The zero-point energy of springs on a triangle with a tail

Each site has a position x and a momentum p = −i∂/∂x. Enclose the lowest eigenvalue E₀ of
  (a) 2H = Σ pᵢ² + 2x₁² + 2x₂² + 4x₃² + 4x₄² + 3(x₁ − x₂)² + 3(x₁ − x₃)² + 3(x₂ − x₃)² + (x₃ − x₄)²
  (b) 2H = Σ pᵢ² + 3x₁² + 3x₂² + 2x₃² + 2x₄² + (x₁ − x₂)² + (x₁ − x₃)² + (x₂ − x₃)² + (x₃ − x₄)²

Bounds are rounded outwards (lower ones down, upper ones up), and the rounded matrix W has its diagonal lowered where the proof needs it. Percentages come from the rounded numbers as printed.

(a) The potential is xᵀKx/2, with K = [[8, −3, −3, 0], [−3, 8, −3, 0], [−3, −3, 11, −1], [0, 0, −1, 5]]. Dropping the springs gives E₀ ≥ 2 + √2 ≥ 3.4142, and a product of Gaussians gives E₀ ≤ ½Σ√Kᵢᵢ = 2√2 + √5/2 + √11/2 ≤ 5.6048. The exact answer is ½ tr √K, so let W be a rounded, symmetric √K. With A = ∇ + Wx and R = K − W², 2H = A†·A + ΣWᵢᵢ + xᵀRx. If R is diagonally dominant then R ⪰ 0, and ½ tr W is a lower bound. The energy of the state exp(−xᵀWx/2) exceeds that by ¼ tr(RW⁻¹), which is at most (tr R)/(4w) if W ⪰ w > 0.

Take W = [[2.6, −0.6, −0.6, 0], [−0.6, 2.6, −0.6, 0], [−0.6, −0.6, 3.1, −0.2], [0, 0, −0.2, 2.1]].
Then R = [[0.52, −0.24, 0.06, −0.12], [−0.24, 0.52, 0.06, −0.12], [0.06, 0.06, 0.63, 0.04], [−0.12, −0.12, 0.04, 0.55]], whose diagonal dominates by 0.1, 0.1, 0.47, 0.27. So E₀ ≥ 5.2. Gershgorin's discs give w = 1.4, and E₀ ≤ 5.2 + 2.22/(4·1.4) = 1567/280 ≤ 5.5965.

Take W = [[2.6, −0.6, −0.55, 0], [−0.6, 2.6, −0.55, 0], [−0.55, −0.55, 3.15, −0.2], [0, 0, −0.2, 2.15]].
Then R = [[0.5775, −0.1825, −0.1675, −0.11], [−0.1825, 0.5775, −0.1675, −0.11], [−0.1675, −0.1675, 0.4325, 0.06], [−0.11, −0.11, 0.06, 0.3375]], whose diagonal dominates by 0.1175, 0.1175, 0.0375, 0.0575. So E₀ ≥ 5.25. Gershgorin's discs give w = 1.45, and E₀ ≤ 5.25 + 1.925/(4·1.45) = 1295/232 ≤ 5.5819.

Hence 5.25 ≤ E₀ ≤ 5.5819, a gap of 15% of the upper bound on what the springs add (5.5819 − 3.4142 = 2.1677). Numerically (uncertified) E₀ ≈ 5.4221, so the lower bound has 52% of the slack.

(b) Now K = [[5, −1, −1, 0], [−1, 5, −1, 0], [−1, −1, 5, −1], [0, 0, −1, 3]]. Without springs, E₀ ≥ √2 + √3 ≥ 3.1462, and a product of Gaussians gives E₀ ≤ ½Σ√Kᵢᵢ = √3/2 + 3√5/2 ≤ 4.2202.

Take W = [[2.1, −0.2, −0.2, 0], [−0.2, 2.1, −0.2, 0], [−0.2, −0.2, 2, −0.3], [0, 0, −0.3, 1.6]].
Then R = [[0.51, −0.2, −0.22, −0.06], [−0.2, 0.51, −0.22, −0.06], [−0.22, −0.22, 0.83, 0.08], [−0.06, −0.06, 0.08, 0.35]], whose diagonal dominates by 0.03, 0.03, 0.31, 0.15. So E₀ ≥ 3.9. Gershgorin's discs give w = 1.3, and E₀ ≤ 3.9 + 2.2/(4·1.3) = 281/65 ≤ 4.3231, which does not improve on the earlier upper bound.

Take W = [[2.2, −0.24, −0.24, −0.02], [−0.24, 2.2, −0.24, −0.02], [−0.24, −0.24, 2.18, −0.26], [−0.02, −0.02, −0.26, 1.7]].
Then R = [[0.0444, −0.002, −0.0116, 0.0108], [−0.002, 0.0444, −0.0116, 0.0108], [−0.0116, −0.0116, 0.0648, −0.0008], [0.0108, 0.0108, −0.0008, 0.0416]], whose diagonal dominates by 0.02, 0.02, 0.0408, 0.0192. So E₀ ≥ 4.14. Gershgorin's discs give w = 1.4, and E₀ ≤ 4.14 + 0.1952/(4·1.4) = 3653/875 ≤ 4.1749.

Hence 4.14 ≤ E₀ ≤ 4.1749, a gap of 3.4% of the upper bound on what the springs add (4.1749 − 3.1462 = 1.0287). Numerically E₀ ≈ 4.1637, so the lower bound has 68% of the slack.